Choosing operators to bound the splitting between two spin states: 6 electrons in 5 orbitals of 2-azabutadiene with its H5–C1–C2–N dihedral at 125°

2-azabutadiene (C₃H₅N, SMILES C=CN=C, with its heavy atoms numbered from the left), turned about its C1–C2 bond so that the dihedral H5–C1–C2–N is 125° (from 172°). Bond lengths in Å: C1–C2 1.33; C2–N 1.37. We keep 6 electrons in 5 localized RHF/6-31G orbitals, and freeze the other 24. Filled in the mean field: 1 = σ(C2–N), 2 = sp(N), 3 = π(C1–C2). Empty: 4 = π*(C1–C2), 5 = σ*(C2–N).

Let a_p and b_p remove an up and a down electron from orbital p, and E_pq = a_p†a_q + b_p†b_q. Then H = Σ h_pq E_pq + ½ Σ (pq|rs) (E_pq E_rs − δ_qr E_ps) is defined by these rounded integrals, with h_pq = h_qp and (pq|rs) = (qp|rs) = (rs|pq). Any others are set to zero. That can drop small repulsion integrals. With that and the rounding, this H is only a model of the active space. Energies are in millihartree.
h11 = −3402, h22 = −2761, h33 = −2013, h44 = −1881, h55 = −2247, h12 = −199, h13 = 80, h14 = −41, h15 = 180, h23 = 111, h24 = 102, h25 = 99, h34 = 299, h35 = 11, h45 = 38
(11|11) = 773, (11|22) = 519, (11|33) = 358, (11|44) = 414, (11|55) = 701, (22|22) = 732, (22|33) = 249, (22|44) = 292, (22|55) = 510, (33|33) = 444, (33|44) = 455, (33|55) = 374, (44|44) = 494, (44|55) = 434, (55|55) = 691
(12|12) = 33, (13|13) = 14, (14|14) = 18, (15|15) = 173, (23|23) = 5, (24|24) = 25, (25|25) = 31, (34|34) = 133, (35|35) = 14, (45|45) = 25
(11|12) = 22, (11|13) = −6, (11|14) = 14, (11|15) = −51, (11|23) = −25, (11|24) = −24, (11|25) = −39, (11|34) = −108, (11|35) = 3, (11|45) = 11, (22|12) = 39, (22|13) = −11, (22|14) = 8, (22|15) = −134, (22|23) = −12, (22|24) = −91, (22|25) = −2, (22|34) = −52, (22|35) = −2, (22|45) = 10, (33|13) = −4, (33|15) = 64, (33|23) = 2, (33|24) = 32, (33|25) = −19, (33|34) = 6, (33|35) = −4, (33|45) = 8, (44|12) = 3, (44|13) = −4, (44|14) = 4, (44|15) = 72, (44|23) = −3, (44|24) = 29, (44|25) = −22, (44|34) = −20, (44|35) = −3, (44|45) = 12, (55|12) = 14, (55|13) = −3, (55|14) = 10, (55|15) = −27, (55|23) = −22, (55|24) = −22, (55|25) = −31, (55|34) = −111, (55|35) = 2, (55|45) = 10
(12|13) = −8, (12|14) = 4, (12|15) = −18, (12|23) = −2, (12|24) = −7, (12|25) = −23, (12|34) = −4, (12|35) = −5, (12|45) = 13, (13|14) = −14, (13|15) = 5, (13|24) = 3, (13|34) = −2, (13|35) = 12, (13|45) = −17, (14|15) = −2, (14|24) = −2, (14|25) = 5, (14|34) = −3, (14|35) = −14, (14|45) = 18, (15|23) = −4, (15|24) = 40, (15|25) = −8, (15|34) = −34, (15|35) = 2, (23|25) = 3, (23|34) = 23, (24|25) = −4, (24|34) = 5, (24|45) = −2, (25|34) = 9, (25|35) = −2, (25|45) = −3, (34|45) = −2, (35|45) = −16

Let E₁ be the lowest energy of this finite-basis H for 6 electrons with total spin 0 (sector 1), and E₂ that for 6 electrons with total spin 1 (sector 2), in the same orbitals. To bound E₂ − E₁ we need both energies from both sides. ⟨H⟩ is linear in the moments γ_pq = ⟨E_pq⟩ and Γ(pq|rs) = ⟨E_pq E_rs⟩ − δ_qr γ_ps, the spin-free one- and two-electron reduced density matrices (RDMs). As H is real, we can take the state to be real, with γ_pq = γ_qp and Γ(pq|rs) = Γ(rs|pq) = Γ(qp|sr). Minimizing ⟨H⟩ over all values of the moments that meet a chosen set of necessary conditions is a semidefinite program, and gives a lower bound (the variational 2-RDM method, or bootstrap).

Our operators are the excitations E_pq, the triplet excitations M_pq = √6 b_p†a_q, the singlet pairs S_pq = b_q a_p + b_p a_q, the triplet pairs T_pq = √6 a_q a_p, the hole pairs S† and T†, and c_p = √2 a_p and c†. The square roots only clear fractions. Averaging a state over all directions of its spin leaves γ and Γ unchanged, so we always do so, for trial states too. Then γ and Γ determine the averages of our operators' products. Normal ordering gives
⟨S_pq†S_rs⟩ = Γ(pr|qs) + Γ(ps|qr)
⟨T_pq†T_rs⟩ = Γ(pr|qs) − Γ(ps|qr)
For holes, add 2δ_pq w_rs + 2δ_rs w_pq − δ_ps w_rq − δ_rq w_ps to each Γ(pq|rs), where w = δ − γ.

The N-representability conditions that we impose are:
- Sum rules, two for the number of electrons and one for the total spin: in sector 1, Σ γ_pp = 6, Σ_r Γ(pq|rr) = 5γ_pq and Σ_r Γ(pr|rq) = −γ_pq, and in sector 2, Σ γ_pp = 6, Σ_r Γ(pq|rr) = 5γ_pq and Σ Γ(pq|qp) = −10.
- Box bounds: 0 ≤ γ_pp ≤ 2, 0 ≤ Γ(pp|qq) ≤ 4, and any other γ is within ±1 and Γ within ±2.
- ⟨A†A⟩ ≥ 0 for each single operator A above.
- The square O†O has ⟨O†O⟩ ≥ 0 for every real combination O of the operators in a chosen basis, so that their moment matrix ⟨A†B⟩ is positive semidefinite. It has a block for each type of operator, and the constant 1 counts as type E. Complete blocks give the P (S, T), Q (S†, T†) and G (E, M) conditions.

This H is small enough to diagonalize, so we do that first. To make a trial state for each sector, we take the main kets of its exact lowest state, and optimize and round their amplitudes. Each trial state, which we don't normalize, gives an upper bound. In its kets, pq creates the singlet pair a_p†b_q† + a_q†b_p†, pp creates a_p†b_p†, and a lone p creates a_p†.
ψ₁ = 200|11 22 33⟩ − 40|11 22 44⟩ − 15|22 33 55⟩ + 4|11 22 45⟩ − 4|13 22 45⟩ + 3|11 23 44⟩ − 3|11 33 44⟩ − 3|11 33 55⟩ − 3|15 24 33⟩ + 3|22 44 55⟩ − 2|11 22 34⟩ − 2|12 33 55⟩ + 2|13 22 44⟩ − 2|22 33 44⟩ − |11 22 55⟩ − |11 25 34⟩ + |11 33 45⟩ + |12 33 45⟩ + |13 22 55⟩ + |22 33 45⟩
Its energy is U₁ ≈ −10049.208, and its correlation energy, counted from its first ket, is 46. The orbitals hold 1.99, 2.00, 1.92, 0.08 and 0.02 electrons, each rounded separately.

ψ₂ = 100|11 22 3 4⟩ − 18|11 22 3 5⟩ + 17|11 33 2 4⟩ − 8|22 55 3 4⟩ + 5|22 33 1 4⟩ − 3|11 33 2 5⟩ − 3|22 33 1 5⟩ − 2|11 22 4 5⟩ − 2|15 33 2 4⟩ − 2|15 44 2 3⟩ − 2|22 45 1 3⟩ + |11 25 3 4⟩ − |11 55 3 4⟩ − |12 55 3 4⟩ + |13 22 4 5⟩ + |22 44 1 3⟩ + |22 44 1 5⟩ − |33 55 2 4⟩
Its energy is U₂ ≈ −9864.149, and its correlation energy, counted from the determinant of its most occupied natural orbitals, is 16.9. The orbitals hold 1.98, 1.97, 1.03, 0.97 and 0.05 electrons. We also solve each sector with complete blocks beforehand, and use those bounds and the exact energies to decide when to stop.

Each sector's gap is its U minus its lower bound, a gain is a rise of that bound, and the window on E₂ − E₁ is the sum of the two gaps. We use one basis for both sectors. We start with these operators in the basis:
Complete blocks: E, M
The bounds are then −10055.76 and −9879.68.

At each step we look for single operators or groups of up to three that would rule out either sector's minimizer, and shortlist them by cheap estimates that use the trial states. We try each candidate by solving both sectors again, and keep the one that narrows the window most per operator. Those that we show or work through are picked afterwards: the winner, the best for each sector alone, and a sample that favours the better ones. We give each with the lowest eigenvalue that its block would have at each sector's minimizer. It can gain only where that is negative. Choices are made before rounding, and ties or very near ties are broken arbitrarily. Gains, losses and computed bounds follow from the rounded gaps, so a very small gain or loss shows as zero. Moments, matrix entries, weights and other diagnostics are each rounded from unrounded values, so they can disagree in the last digits, or show as zero when small. Numbers are computed in floating point unless they are called proved. Proved bounds are rounded outwards, and their differences come from the printed numbers. By the minimizer we mean the optimal moments, taken near their analytic centre if they aren't unique.

Step 1. The gaps are 6.55 and 15.53. We try 18 candidates, and show 10.
The minimizer in sector 2 has Γ(11|11) = 1.962 (1.976 in ψ₂) and Γ(15|15) = −0.20 (−0.15 in ψ₂; coefficient 173 in ⟨H⟩, counting every term with this moment). For A = S11† and B = S55†,
⟨A†A⟩ = 4 − 4γ11 + 2Γ(11|11) = 0.025
⟨A†B⟩ = 2Γ(15|15) = −0.41, ⟨B†B⟩ = 4 − 4γ55 + 2Γ(55|55) = 3.77
So O = A + 0.1B has ⟨O†O⟩ = −0.019, against 0.0018 in ψ₂.
add | eigenvalue in sector 1 | in sector 2 | gain in sector 1 | in sector 2
S33, S44, S55 | −0.024 | −0.12 | 0.14 | 0.71
S11†, S55† | −0.0040 | −0.019 | 0.07 | 1.31
S15†, S22†, S24† | −0.010 | −0.050 | 0.66 | 1.99
S15†, S24† | −0.0031 | 0.0041 | 0.19 | 0.00
S22†, S33†, S34† | −0.0035 | −0.20 | 0.01 | 2.98
S22†, S33†, S44† | −0.052 | −0.052 | 0.72 | 0.63
S22†, S34† | −0.0034 | −0.15 | 0.01 | 1.34
S22†, S44† | −0.012 | −0.033 | 0.59 | 0.34
S22†, S55† | −0.010 | −0.023 | 0.67 | 1.75
T15†, T34† | −0.0074 | −0.000015 | 0.18 | 0.00
We keep S22† and S55†.

The dual solution is a certificate: it writes ⟨H⟩ as the bound plus nonnegative terms, such as weighted squares. A term's slack is its value in ψ, so the slacks add up to the gap and show where the bound, or ψ, falls short. In a tight certificate, an operator's square can therefore have a large weight only if the operator nearly annihilates ψ. A certificate's split into squares isn't unique, so squares that we quote in different places can come from different splits.

Step 2. The gaps are 5.88 and 13.78. We try 21 candidates, and show 8.
Sector 1. Terms with most slack, taking at most one from each block: the square of E45 + 0.68 E21 + 0.64 E14 − 0.51 E35 + … with weight 99 has 1.2; the square of M21 + 0.99 M45 + 0.85 M14 + 0.82 M15 + … with weight 12 has 0.7.
Sector 1. The off-diagonal moments that lower the minimizer's energy most, relative to ψ₁, are Γ(15|15) = −0.177 (−0.148 in ψ₁; coefficient 173 in ⟨H⟩), Γ(22|24) = 0.028 (0.000 in ψ₁; coefficient −182 in ⟨H⟩) and Γ(11|24) = 0.05 (0.00 in ψ₁; coefficient −48 in ⟨H⟩).
The minimizer in sector 2 has Γ(22|22) = 1.853 (1.94 in ψ₂), Γ(22|24) = 0.038 (0.00 in ψ₂; coefficient −182 in ⟨H⟩), Γ(22|44) = 1.781 (1.91 in ψ₂), γ22 = 1.925, γ24 = 0.012, γ44 = 0.932 and Γ(24|42) = −0.917. For O = S22† − S24†,
⟨O†O⟩ = [4 − 4γ22 + 2Γ(22|22)] + [2 − γ22 − γ44 + Γ(22|44) + Γ(24|42)] − 2[2Γ(22|24) − 2γ24] = 0.006 + 0.007 − 0.104 = −0.091, against 0.0015 in ψ₂.
add | eigenvalue 1 | eigenvalue 2 | gain 1 | gain 2
S11, S44, S55 | 0.0060 | −0.13 | 0.00 | 0.79
S11† | −0.010 | −0.038 | 0.12 | 0.98
S11†, S44† | −0.034 | −0.10 | 1.44 | 1.69
S12† | −0.00013 | −0.0023 | 0.00 | 0.01
S15† | −0.0026 | −0.0033 | 0.05 | 0.08
S24† | −0.0069 | −0.047 | 0.30 | 1.87
S25† | −0.00093 | −0.0065 | 0.04 | 0.19
S33† | −0.00050 | −0.055 | 0.01 | 0.17
We keep S24†, which puts a singlet pair into sp(N) and π*(C1–C2). Since S24† puts an electron into the nearly full sp(N), it nearly annihilates ψ₂, and its square averages to only 0.0011 there. The new certificate in sector 2 has S24† in the square of S22† − 0.25 S24† + 0.03 S55†, with weight 159, and its cross terms with S24† supply −157 of the coefficient −182 of Γ(22|24) in ⟨H⟩.

Step 3. The gaps are 5.58 and 11.91. We try 19 candidates, and show 8.
Sector 2. Terms with most slack: the square of E14 − 0.92 E15 + 0.79 E45 + 0.67 E21 + … with weight 68 has 2.4; the square of M11 − 0.96 M15 + 0.87 M21 − 0.78 M13 + … with weight 11 has 1.0.
The minimizer in sector 1 has Γ(14|14) = −0.12 (−0.02 in ψ₁; coefficient 18 in ⟨H⟩) and Γ(15|15) = −0.177 (−0.148 in ψ₁; coefficient 173 in ⟨H⟩). For A = S11†, B = S55† and C = S44†,
⟨A†A⟩ = 4 − 4γ11 + 2Γ(11|11) = 0.029
⟨A†B⟩ = 2Γ(15|15) = −0.35, ⟨B†B⟩ = 4 − 4γ55 + 2Γ(55|55) = 3.95
⟨A†C⟩ = 2Γ(14|14) = −0.23, ⟨B†C⟩ = 2Γ(45|45) = 0.01, ⟨C†C⟩ = 4 − 4γ44 + 2Γ(44|44) = 3.83
So O = A + 0.1B + 0.06C has ⟨O†O⟩ = −0.015, against 0.012 in ψ₁.
add | eigenvalue 1 | eigenvalue 2 | gain 1 | gain 2
S33, S44, S55 | −0.033 | −0.12 | 0.29 | 0.78
S34, S44 | 0.0052 | −0.067 | 0.00 | 0.97
S11†, S33†, S44† | −0.11 | −0.11 | 1.74 | 2.68
S11†, S44† | −0.034 | −0.11 | 1.49 | 1.66
S33† | −0.0018 | −0.070 | 0.02 | 0.60
S33†, S44† | −0.066 | −0.085 | 1.04 | 1.55
S44† | −0.0088 | −0.059 | 0.51 | 0.60
S45† | −0.00013 | −0.0018 | 0.01 | 0.08
We keep S11† and S44†.

Step 4. The gaps are 4.09 and 10.25. We try 18 candidates, and show 7.
The minimizer in sector 2 has γ33 = 1.073 (1.03 in ψ₂), Γ(22|22) = 1.895 (1.94 in ψ₂), Γ(23|23) = 0.022 (0.000 in ψ₂; coefficient 5 in ⟨H⟩), γ22 = 1.947 and Γ(33|33) = 0.147. For O = S22† − S33†,
⟨O†O⟩ = [4 − 4γ22 + 2Γ(22|22)] + [4 − 4γ33 + 2Γ(33|33)] − 4Γ(23|23) = 0.002 + 0.002 − 0.088 = −0.084, against 0.0022 in ψ₂.
add | eigenvalue 1 | eigenvalue 2 | gain 1 | gain 2
S33, S34, S44 | 0.0037 | −0.064 | 0.00 | 1.23
S33, S44, S55 | −0.026 | −0.12 | 0.18 | 0.78
S34, S44 | 0.0041 | −0.058 | 0.00 | 1.06
S34, S44, S55 | 0.0024 | −0.14 | 0.00 | 2.00
S13† | −0.00024 | −0.0066 | 0.01 | 0.07
S33† | −0.031 | −0.071 | 0.25 | 1.02
S35† | −0.000069 | −0.0061 | 0.01 | 0.29
We keep S33†, which puts a singlet pair into π(C1–C2). The new certificate in sector 2 has S33† in the square of S33† + 0.63 S24† + 0.16 S44† + 0.05 S11† + …, with weight 44, and its cross terms with S33† supply 7.9 of the coefficient 14 of Γ(13|13) in ⟨H⟩.

Step 5. The gaps are 3.84 and 9.23. We try 17 candidates, and show 9.
Sector 1. Slack in each block or other part of the certificate, leaving out any that rounds to zero: single operators 0.05, E 1.95, M 1.18, S† 0.66.
Sector 1. Terms with most slack: the square of E21 + 0.82 E45 − 0.59 E15 + 0.47 E14 + … with weight 97 has 0.7; the square of M11 + 0.81 M55 + 0.33 M22 − 0.28 M15 + … with weight 102 has 0.6.
The minimizer in sector 2 has Γ(34|44) = 0.031 (−0.001 in ψ₂; coefficient −40 in ⟨H⟩), Γ(33|44) = 0.98, Γ(34|43) = −0.94 and Γ(44|44) = 0. For O = S44 − 0.7 S34,
⟨O†O⟩ = 2Γ(44|44) + 0.49[Γ(33|44) + Γ(34|43)] − 2.8Γ(34|44) = 0.000 + 0.020 − 0.087 = −0.067, against 0.022 in ψ₂.
add | eigenvalue 1 | eigenvalue 2 | gain 1 | gain 2
S33, S44, S55 | −0.011 | −0.11 | 0.06 | 0.75
S34, S44 | 0.0037 | −0.045 | 0.00 | 0.63
S14† | −0.00028 | −0.0085 | 0.01 | 0.26
S15† | −0.0038 | −0.0025 | 0.11 | 0.05
S34† | −0.0080 | −0.061 | 0.04 | 1.36
S45† | −0.0034 | −0.013 | 0.20 | 0.32
T12†, T45† | −0.0012 | 0.010 | 0.03 | 0.00
T14†, T15† | −0.0015 | 0.0045 | 0.04 | 0.00
T15†, T34† | −0.0086 | 0.0048 | 0.35 | 0.00
We keep S34†, which puts a singlet pair into π(C1–C2) and π*(C1–C2).

Step 6. The gaps are 3.80 and 7.87. We try 15 candidates, and show 7.
The minimizer in sector 2 has Γ(45|45) = −0.060 (0.00 in ψ₂; coefficient 25 in ⟨H⟩), Γ(44|44) = 0 and Γ(55|55) = 0.02. For O = S44 + 0.9 S55,
⟨O†O⟩ = 2Γ(44|44) + 1.62Γ(55|55) + 3.6Γ(45|45) = 0.000 + 0.032 − 0.216 = −0.184, against 0.024 in ψ₂.
add | eigenvalue 1 | eigenvalue 2 | gain 1 | gain 2
S33, S44, S55 | −0.011 | −0.11 | 0.06 | 0.78
S34, S44, S55 | −0.0013 | −0.11 | 0.00 | 0.91
S44, S55 | 0.032 | −0.10 | 0.00 | 0.65
S13† | −0.0032 | −0.0051 | 0.04 | 0.05
S25† | −0.0017 | −0.011 | 0.04 | 0.27
S45† | −0.0033 | −0.011 | 0.20 | 0.28
T14†, T15† | −0.0015 | 0.0006 | 0.04 | 0.00
We keep S45†, which puts a singlet pair into π*(C1–C2) and σ*(C2–N).

Step 7. The gaps are 3.60 and 7.59. We try 15 candidates, and show 9.
Sector 2. Terms with most slack: the square of E45 + 0.69 E14 + 0.6 E21 − 0.67 + … with weight 82 has 2.0; the square of M15 − 0.67 M11 − 0.64 M55 − 0.26 M23 + … with weight 63 has 0.7.
The minimizer in sector 2 has Γ(22|22) = 1.915 (1.941 in ψ₂) and γ25 = 0.026 (0.019 in ψ₂; coefficient 198 in ⟨H⟩). For A = S22†, B = S25† and C = S34†,
⟨A†A⟩ = 4 − 4γ22 + 2Γ(22|22) = 0.003
⟨A†B⟩ = −2γ25 + 2Γ(22|25) = −0.011, ⟨B†B⟩ = 2 − γ22 − γ55 + Γ(22|55) + Γ(25|52) = 0.033
⟨A†C⟩ = 2Γ(23|24) = 0.000, ⟨B†C⟩ = Γ(23|54) + Γ(24|53) = 0.031, ⟨C†C⟩ = 2 − γ33 − γ44 + Γ(33|44) + Γ(34|43) = 0.028
So O = A + 0.9B − 0.8C has ⟨O†O⟩ = −0.017, against 0.0023 in ψ₂.
add | eigenvalue 1 | eigenvalue 2 | gain 1 | gain 2
S34, S44, S55 | −0.0044 | −0.12 | 0.02 | 0.94
S44, S55 | 0.032 | −0.10 | 0.00 | 0.66
S12† | −0.0048 | −0.023 | 0.01 | 0.14
S13† | −0.0035 | −0.0062 | 0.07 | 0.07
S15† | −0.0042 | −0.0032 | 0.10 | 0.11
S25† | −0.0019 | −0.011 | 0.05 | 0.31
S35† | −0.0010 | −0.014 | 0.06 | 0.26
T15†, T24† | −0.0013 | 0.0003 | 0.04 | 0.00
T15†, T34† | −0.0082 | 0.0004 | 0.32 | 0.00
We keep S25†, which puts a singlet pair into sp(N) and σ*(C2–N). Since S25† puts an electron into the nearly full sp(N), it nearly annihilates ψ₂, and its square averages to only 0.028 there. The new certificate in sector 2 has S25† in the square of S34† − 0.98 S25† − 0.69 S22† + 0.41 S24† + …, with weight 21, and its cross terms with S25† supply 17 of the coefficient 76 of γ45 in ⟨H⟩.

Step 8. The gaps are 3.55 and 7.28. We try 14 candidates, and show 7.
The minimizer in sector 2 has Γ(45|45) = −0.062 (0.00 in ψ₂; coefficient 25 in ⟨H⟩), Γ(44|44) = 0 and Γ(55|55) = 0.02. For O = S44 + 0.9 S55,
⟨O†O⟩ = 2Γ(44|44) + 1.62Γ(55|55) + 3.6Γ(45|45) = 0.000 + 0.032 − 0.223 = −0.191, against 0.024 in ψ₂.
add | eigenvalue 1 | eigenvalue 2 | gain 1 | gain 2
S44, S55 | 0.032 | −0.11 | 0.00 | 0.68
S14† | −0.0012 | −0.0031 | 0.03 | 0.06
S23† | −0.0029 | −0.0072 | 0.09 | 0.15
T14†, T15† | −0.0015 | 0.0018 | 0.07 | 0.00
T15†, T24† | −0.0013 | 0.0019 | 0.04 | 0.00
T15†, T25†, T35† | −0.0016 | −0.0055 | 0.10 | 0.17
T15†, T34† | −0.0079 | 0.0019 | 0.31 | 0.00
We keep S44 and S55.

Step 9. The gaps are 3.55 and 6.60. We try 21 candidates, and show 8.
Sector 2. Slack by part: E 5.0, M 1.1, S 0.1, S† 0.4.
The minimizer in sector 1 has γ55 = 0.020 (0.016 in ψ₁) and γ44 = 0.0854 (0.0823 in ψ₁). For A = T15† and B = T34†,
⟨A†A⟩ = 6 − 3γ11 − 3γ55 + Γ(11|55) − Γ(15|51) = 0
⟨A†B⟩ = Γ(13|54) − Γ(14|53) = 0.009, ⟨B†B⟩ = 6 − 3γ33 − 3γ44 + Γ(33|44) − Γ(34|43) = 0.003
So O = A − 0.9B has ⟨O†O⟩ = −0.014, against 0.0022 in ψ₁.
add | eigenvalue 1 | eigenvalue 2 | gain 1 | gain 2
S11, S22, S33 | −0.027 | −0.028 | 0.29 | 0.21
S11, S33, S34 | −0.028 | −0.068 | 0.33 | 0.52
S12 | 0.031 | −0.00038 | 0.00 | 0.00
S22 | 0.029 | −0.00028 | 0.00 | 0.00
S34 | −0.0038 | −0.039 | 0.01 | 0.22
S14† | −0.0012 | −0.0038 | 0.03 | 0.05
S23† | −0.0029 | −0.0061 | 0.09 | 0.13
T15†, T34† | −0.0079 | 0.0011 | 0.31 | 0.00
We keep S11, S33 and S34. To see why S55 and S11 go together, note that S55|22 55 3 4⟩ = S11|11 22 3 4⟩. These kets have amplitudes −8 and 100 in ψ₂, so they cancel in S55 + 0.08 S11. Its square averages to 0.0020 in ψ₂, against 0.025 for S55 alone. The new certificate in sector 2 has S11 in the square of S55 + 0.84 S44 − 0.56 S34 + 0.09 S11 + …, with weight 7.7.

Step 10. The gaps are 3.22 and 6.08. We try 23 candidates, and show 9.
The minimizer in sector 1 has Γ(13|54) = 0.008 (0.002 in ψ₁; coefficient −34 in ⟨H⟩). For A = S34† and B = S15†,
⟨A†A⟩ = 2 − γ33 − γ44 + Γ(33|44) + Γ(34|43) = 0.0014
⟨A†B⟩ = Γ(13|54) + Γ(14|53) = 0.0051, ⟨B†B⟩ = 2 − γ11 − γ55 + Γ(11|55) + Γ(15|51) = 0.0037
So O = A − 0.8B has ⟨O†O⟩ = −0.0044, against 0.0028 in ψ₁.
add | eigenvalue 1 | eigenvalue 2 | gain 1 | gain 2
S23 | −0.0011 | −0.0044 | 0.02 | 0.06
S24 | −0.00010 | −0.0084 | 0.00 | 0.06
S12† | −0.0012 | −0.027 | 0.02 | 0.19
S13† | −0.0050 | −0.010 | 0.04 | 0.12
S15† | −0.0041 | −0.0040 | 0.14 | 0.11
T14†, T15† | −0.0013 | −0.00018 | 0.04 | 0.00
T15†, T25† | −0.00037 | −0.0047 | 0.01 | 0.05
T15†, T34† | −0.010 | −0.000028 | 0.42 | 0.00
T15†, T35† | −0.00080 | −0.0065 | 0.02 | 0.11
We keep S15†, which puts a singlet pair into σ(C2–N) and σ*(C2–N). The new certificate in sector 1 has S15† in the square of S15† − 0.95 S34† − 0.53 S22† + 0.47 S24† + …, with weight 27, and its cross terms with S15† supply 25 of the coefficient 26 of Γ(12|54) in ⟨H⟩.

Step 11. The gaps are 3.08 and 5.97. We try 22 candidates, and show 7.
The minimizer in sector 1 has Γ(24|34) = −0.038 (−0.029 in ψ₁; coefficient 10 in ⟨H⟩). For A = S23†, B = S33† and C = S44†,
⟨A†A⟩ = 2 − γ22 − γ33 + Γ(22|33) + Γ(23|32) = 0.0018
⟨A†B⟩ = −2γ23 + 2Γ(23|33) = 0.0116, ⟨B†B⟩ = 4 − 4γ33 + 2Γ(33|33) = 0.1598
⟨A†C⟩ = 2Γ(24|34) = −0.076, ⟨B†C⟩ = 2Γ(34|34) = −0.771, ⟨C†C⟩ = 4 − 4γ44 + 2Γ(44|44) = 3.82
So O = A + 0.6B + 0.14C has ⟨O†O⟩ = −0.0027, against 0.00086 in ψ₁.
add | eigenvalue 1 | eigenvalue 2 | gain 1 | gain 2
S15 | −0.00018 | −0.00060 | 0.00 | 0.01
S24 | −0.00014 | −0.0081 | 0.00 | 0.05
S25 | −0.000032 | −0.0036 | 0.00 | 0.03
S12† | −0.0011 | −0.028 | 0.02 | 0.17
S23† | −0.0040 | −0.0053 | 0.10 | 0.14
S35† | −0.0015 | −0.0020 | 0.09 | 0.03
T15†, T34† | −0.0063 | 0.0001 | 0.33 | 0.00
We keep S23†, which puts a singlet pair into sp(N) and π(C1–C2). The new certificate in sector 2 has S23† in the square of S23† + 0.22 S24† − 0.16 S15† − 0.03 S22† + …, with weight 97, and its cross terms with S23† supply −13 of the coefficient −24 of Γ(22|23) in ⟨H⟩.

Step 12. The gaps are 2.982 and 5.83. We try 22 candidates, and show 8.
The minimizer in sector 2 has γ33 = 1.054 (1.031 in ψ₂) and Γ(13|31) = −1.048 (−1.020 in ψ₂; coefficient 14 in ⟨H⟩). For A = S13† and B = S23†,
⟨A†A⟩ = 2 − γ11 − γ33 + Γ(11|33) + Γ(13|31) = 0
⟨A†B⟩ = −γ12 + Γ(12|33) + Γ(13|32) = 0.0061, ⟨B†B⟩ = 2 − γ22 − γ33 + Γ(22|33) + Γ(23|32) = 0.000
So O = A − B has ⟨O†O⟩ = −0.012, against 0.0085 in ψ₂.
add | eigenvalue 1 | eigenvalue 2 | gain 1 | gain 2
S22 | −0.0035 | −0.0019 | 0.089 | 0.02
S23 | −0.0013 | −0.0041 | 0.032 | 0.05
S24 | −0.00018 | −0.0079 | 0.004 | 0.05
S12† | −0.00094 | −0.031 | 0.010 | 0.22
S13† | −0.0052 | −0.012 | 0.091 | 0.17
S35† | −0.0015 | −0.0025 | 0.079 | 0.07
T15†, T34† | −0.0061 | 0.0015 | 0.336 | 0.00
T15†, T35†, T45† | −0.00088 | −0.0059 | 0.021 | 0.09
We keep S13†, which puts a singlet pair into σ(C2–N) and π(C1–C2).

Step 13. The gaps are 2.891 and 5.66. We try 21 candidates, and show 6.
The minimizer in sector 2 has Γ(11|22) = 3.884 (3.906 in ψ₂) and Γ(14|24) = 0.008 (−0.003 in ψ₂; coefficient −4 in ⟨H⟩). For A = S12†, B = S44† and C = S45†,
⟨A†A⟩ = 2 − γ11 − γ22 + Γ(11|22) + Γ(12|21) = 0.001
⟨A†B⟩ = 2Γ(14|24) = 0.016, ⟨B†B⟩ = 4 − 4γ44 + 2Γ(44|44) = 0.20
⟨A†C⟩ = Γ(14|25) + Γ(15|24) = −0.046, ⟨B†C⟩ = −2γ45 + 2Γ(44|45) = 0.34, ⟨C†C⟩ = 2 − γ44 − γ55 + Γ(44|55) + Γ(45|54) = 1.00
So O = A − 0.3B + 0.16C has ⟨O†O⟩ = −0.012, against 0.0040 in ψ₂.
add | eigenvalue 1 | eigenvalue 2 | gain 1 | gain 2
S12 | −0.0012 | −0.00092 | 0.027 | 0.02
S22, S23, S45 | −0.0065 | −0.0080 | 0.177 | 0.10
S12† | −0.0015 | −0.019 | 0.034 | 0.20
T15†, T25† | −0.00033 | −0.0027 | 0.009 | 0.02
T15†, T25†, T35† | −0.0017 | −0.0058 | 0.106 | 0.17
T15†, T34† | −0.0059 | 0.0016 | 0.309 | 0.00
We keep S12†, which puts a singlet pair into σ(C2–N) and sp(N). The new certificate in sector 2 has S12† in the square of S12† − 0.27 S25† − 0.2 S13† − 0.13 S15† + …, with weight 51, and its cross terms with S12† supply −21 of the coefficient −50 of Γ(11|23) in ⟨H⟩.

Step 14. The gaps are 2.857 and 5.46. We try 20 candidates, and show 8.
Sector 1. Slack by part: single operators 0.10, E 1.53, M 0.74, S 0.12, S† 0.37.
Sector 1. Terms with most slack: the square of E45 + 0.73 E44 + 0.67 E21 + 0.63 E33 + … with weight 83 has 0.6; the square of M11 + 0.96 M55 − 0.54 M15 + 0.36 M22 + … with weight 75 has 0.5.
The minimizer in sector 2 has Γ(11|44) = 1.88 (1.92 in ψ₂) and Γ(11|45) = −0.332 (−0.346 in ψ₂; coefficient 22 in ⟨H⟩). For A = S14† and B = S15†,
⟨A†A⟩ = 2 − γ11 − γ44 + Γ(11|44) + Γ(14|41) = 0
⟨A†B⟩ = −γ45 + Γ(11|45) + Γ(14|51) = 0.0042, ⟨B†B⟩ = 2 − γ11 − γ55 + Γ(11|55) + Γ(15|51) = 0.004
So O = A − 0.7B has ⟨O†O⟩ = −0.0039, against 0.0080 in ψ₂.
add | eigenvalue 1 | eigenvalue 2 | gain 1 | gain 2
S12, S22, S23 | −0.0061 | −0.0072 | 0.148 | 0.09
S13 | −0.0010 | −0.0010 | 0.025 | 0.01
S14† | −0.0013 | −0.0059 | 0.065 | 0.18
T12†, T15† | −0.000090 | −0.0014 | 0.002 | 0.01
T15†, T25† | −0.00032 | −0.0032 | 0.009 | 0.04
T15†, T34† | −0.0060 | 0.0022 | 0.313 | 0.00
T15†, T35† | −0.00088 | −0.0046 | 0.034 | 0.11
T15†, T35†, T45† | −0.00092 | −0.0054 | 0.036 | 0.16
We keep S14†, which puts a singlet pair into σ(C2–N) and π*(C1–C2).

Step 15. The gaps are 2.792 and 5.28. We try 19 candidates, and show 8.
The minimizer in sector 2 has Γ(13|31) = −1.043 (−1.020 in ψ₂; coefficient 14 in ⟨H⟩) and Γ(11|23) = −0.340 (−0.327 in ψ₂; coefficient −50 in ⟨H⟩). For A = S25†, B = S13†, C = S12† and D = S35†,
⟨A†A⟩ = 2 − γ22 − γ55 + Γ(22|55) + Γ(25|52) = 0.0311
⟨A†B⟩ = Γ(12|35) + Γ(15|32) = −0.0063, ⟨B†B⟩ = 2 − γ11 − γ33 + Γ(11|33) + Γ(13|31) = 0.0029
⟨A†C⟩ = −γ15 + Γ(12|25) + Γ(15|22) = 0.0049, ⟨B†C⟩ = −γ23 + Γ(11|23) + Γ(12|31) = −0.0026, ⟨C†C⟩ = 2 − γ11 − γ22 + Γ(11|22) + Γ(12|21) = 0.0031
⟨A†D⟩ = −γ23 + Γ(23|55) + Γ(25|53) = 0.1653, ⟨B†D⟩ = −γ15 + Γ(13|35) + Γ(15|33) = −0.0255, ⟨C†D⟩ = Γ(13|25) + Γ(15|23) = 0.0317, ⟨D†D⟩ = 2 − γ33 − γ55 + Γ(33|55) + Γ(35|53) = 0.903
So O = A + 0.9B + 0.7C − 0.2D has ⟨O†O⟩ = −0.0025, against 0.0058 in ψ₂.
add | eigenvalue 1 | eigenvalue 2 | gain 1 | gain 2
S22, S23, S45 | −0.0063 | −0.0078 | 0.173 | 0.09
S23 | −0.0014 | −0.0040 | 0.030 | 0.05
S25 | −0.000077 | −0.0026 | 0.002 | 0.02
S35 | −0.00012 | −0.0010 | 0.002 | 0.00
S45 | −0.0021 | −0.00090 | 0.054 | 0.00
S35† | −0.0013 | −0.0026 | 0.090 | 0.15
T15†, T34† | −0.0058 | 0.0026 | 0.302 | 0.00
T15†, T35†, T45† | −0.00082 | −0.0052 | 0.026 | 0.20
We keep S35†, which puts a singlet pair into π(C1–C2) and σ*(C2–N). Note that S25†|11 33 2 4⟩ = S35†|11 22 3 4⟩. These kets have amplitudes 17 and 100 in ψ₂, so they cancel in S25† − 0.17 S35†. Its square averages to 0.00079 in ψ₂, against 0.028 for S25† alone. The new certificate in sector 2 has S35† in the square of S25† + 0.65 S15† + 0.65 S13† − 0.17 S35† + …, with weight 59, and its cross terms with S35† supply −21 of the coefficient −44 of Γ(23|55) in ⟨H⟩.

With 20 operators added, the gaps are 2.702 and 5.13. We stop here, because little is left to gain in this way. Complete blocks would leave 1.940 and 4.51.

The sum-of-squares certificate for the conditions that we chose, rounded to rational numbers and verified in exact arithmetic, proves E₁ ≥ −10051.910. These are some of its main squares:
weight | operator | slack
489 | E15 + 0.31 E44 + 0.3 E33 − 0.39 + … | 0.42
109 | M15 + 0.34 M25 − 0.34 M55 − 0.29 M11 + … | 0.13
103 | E21 + 0.85 E45 + 0.46 E11 − 1.1 + … | 0.39
49 | M34 − 0.27 M44 − 0.2 M43 − 0.13 M22 + … | 0.06
The sum E33 + E44 counts the electrons in π(C1–C2) and π*(C1–C2) together, and that number fluctuates much less than its parts: its variance is 0.0041 in ψ₁, against 0.15 for E44 alone.

The sum-of-squares certificate for the conditions that we chose, rounded to rational numbers and verified in exact arithmetic, proves E₂ ≥ −9869.28. These are some of its main squares:
weight | operator | slack
462 | E15 + 0.52 E33 + 0.52 E44 − 1.38 + … | 0.6
234 | E44 + 0.93 E33 + 0.53 E22 − 2.96 + … | 0.1
119 | E45 + 0.65 E21 − 0.23 E55 + 0.62 + … | 0.6
98 | M15 − 0.51 M55 − 0.41 M11 + 0.26 M25 + … | 0.5
The sum E22 + E33 counts the electrons in sp(N) and π(C1–C2) together, and that number fluctuates much less than its parts: its variance is 0.0051 in ψ₂, against 0.031 for E33 alone.

With the trial states, we have proved −10051.91 ≤ E₁ ≤ −10049.20 and −9869.28 ≤ E₂ ≤ −9864.14, and so 179.92 ≤ E₂ − E₁ ≤ 187.77. In particular, sector 1 is the lower. This holds for this rounded H, and is not a bound for the real molecule. Our earlier diagonalization gave E₂ − E₁ ≈ 184.89.